Bounding H² instead of H: a compass model in a field on an open chain of three sites

Each site has a spin ½ with Pauli matrices X, Y, Z, and a string is a product of these. Enclose the lowest eigenvalue E₀ of
  (a) H = −4Z₁Z₂ − 4X₂X₃ − 2X₁ − X₂ − 2X₃
  (b) H = 3X₁X₂ + 3Z₂Z₃ − 2Z₁ − 2Z₂ − 2Z₃

Bounds are rounded outwards (lower ones down, upper ones up). Percentages come from the rounded numbers as printed.

(a) A sum Σ aP of mutually anticommuting strings squares to Σ a², so it is at least −√(Σ a²). Splitting the terms into such groups,
  −4Z₁Z₂ − 4X₂X₃ ≥ −√(16 + 16) = −4√2
  −2X₁ − X₂ − 2X₃ ≥ −5 (term by term)
and E₀ ≥ −5 − 4√2 ≥ −10.6569.

In H², only commuting pairs leave cross terms:
  2(−4Z₁Z₂)(−2X₃) = 16Z₁Z₂X₃
  2(−4X₂X₃)(−2X₁) = 16X₁X₂X₃
  2(−4X₂X₃)(−X₂) = 8X₃
  2(−4X₂X₃)(−2X₃) = 16X₂
  2(−2X₁)(−X₂) = 4X₁X₂
  2(−2X₁)(−2X₃) = 8X₁X₃
  2(−X₂)(−2X₃) = 4X₂X₃
So H² = 41 + 16Z₁Z₂X₃ + 16X₁X₂X₃ + 8X₃ + 16X₂ + 4X₁X₂ + 8X₁X₃ + 4X₂X₃.

Grouping again,
  16X₂ + 16Z₁Z₂X₃ ≤ √(256 + 256) = 16√2
  4X₁X₂ + 8X₃ + 8X₁X₃ + 4X₂X₃ + 16X₁X₂X₃ ≤ 40 (term by term)
Thus H² ≤ 81 + 16√2 and E₀ ≥ −10.1798.

For an upper bound, take these blocks side by side (unnormalized, with Z = 1 on ↑):
  5|↑↑⟩ + 3|↑↓⟩ + 3|↓↑⟩ + 5|↓↓⟩ on sites 1 and 2, with ⟨X₁⟩ = ⟨X₂⟩ = 15/17, ⟨Z₁Z₂⟩ = 8/17
  |↑⟩ + |↓⟩ on site 3, with ⟨X₃⟩ = 1
A term's mean is the product of its parts' means in the blocks. This gives ⟨H⟩ = −4·(8/17) − 4·(15/17) − 2·(15/17) − 15/17 − 2 = −171/17 ≤ −10.0588.

Hence −10.1798 ≤ E₀ ≤ −10.0588, a gap of 1.2% of the trial energy's depth below the spectrum's mean (at 0). Numerically (uncertified) E₀ ≈ −10.0623, so the lower bound has 97% of the slack.

(b) Grouping the terms,
  3X₁X₂ + 3Z₂Z₃ ≥ −√(9 + 9) = −3√2
  −2Z₁ − 2Z₂ − 2Z₃ ≥ −6 (term by term)
and E₀ ≥ −6 − 3√2 ≥ −10.2427.

The cross terms are
  2(3X₁X₂)(−2Z₃) = −12X₁X₂Z₃
  2(3Z₂Z₃)(−2Z₁) = −12Z₁Z₂Z₃
  2(3Z₂Z₃)(−2Z₂) = −12Z₃
  2(3Z₂Z₃)(−2Z₃) = −12Z₂
  2(−2Z₁)(−2Z₂) = 8Z₁Z₂
  2(−2Z₁)(−2Z₃) = 8Z₁Z₃
  2(−2Z₂)(−2Z₃) = 8Z₂Z₃
So H² = 30 − 12X₁X₂Z₃ − 12Z₁Z₂Z₃ − 12Z₃ − 12Z₂ + 8Z₁Z₂ + 8Z₁Z₃ + 8Z₂Z₃. Shifting H cancels Z₃ and Z₂: (H − 3)² = 39 − 12X₁X₂Z₃ − 18X₁X₂ − 12Z₁Z₂Z₃ − 10Z₂Z₃ + 8Z₁Z₂ + 8Z₁Z₃ + 12Z₁.

Grouping again,
  12Z₁ − 18X₁X₂ ≤ √(144 + 324) = 6√13
  −12X₁X₂Z₃ − 10Z₂Z₃ ≤ √(144 + 100) = 2√61
  8Z₁Z₂ + 8Z₁Z₃ − 12Z₁Z₂Z₃ ≤ 28 (term by term)
Thus (H − 3)² ≤ 67 + 6√13 + 2√61 and E₀ ≥ −7.2105.

For an upper bound, take the state:
  5|↑↓↑⟩ − 2|↓↑↑⟩ on sites 1, 2 and 3, with ⟨Z₁⟩ = 21/29, ⟨Z₂⟩ = ⟨Z₂Z₃⟩ = −21/29, ⟨Z₃⟩ = 1, ⟨X₁X₂⟩ = −20/29
This gives ⟨H⟩ = 3·(−20/29) + 3·(−21/29) − 2·(21/29) − 2·(−21/29) − 2 = −181/29 ≤ −6.2413.

Hence −7.2105 ≤ E₀ ≤ −6.2413, a gap of 16% of the trial energy's depth below the spectrum's mean (at 0). Numerically E₀ ≈ −6.2426, so the lower bound has over 99% of the slack.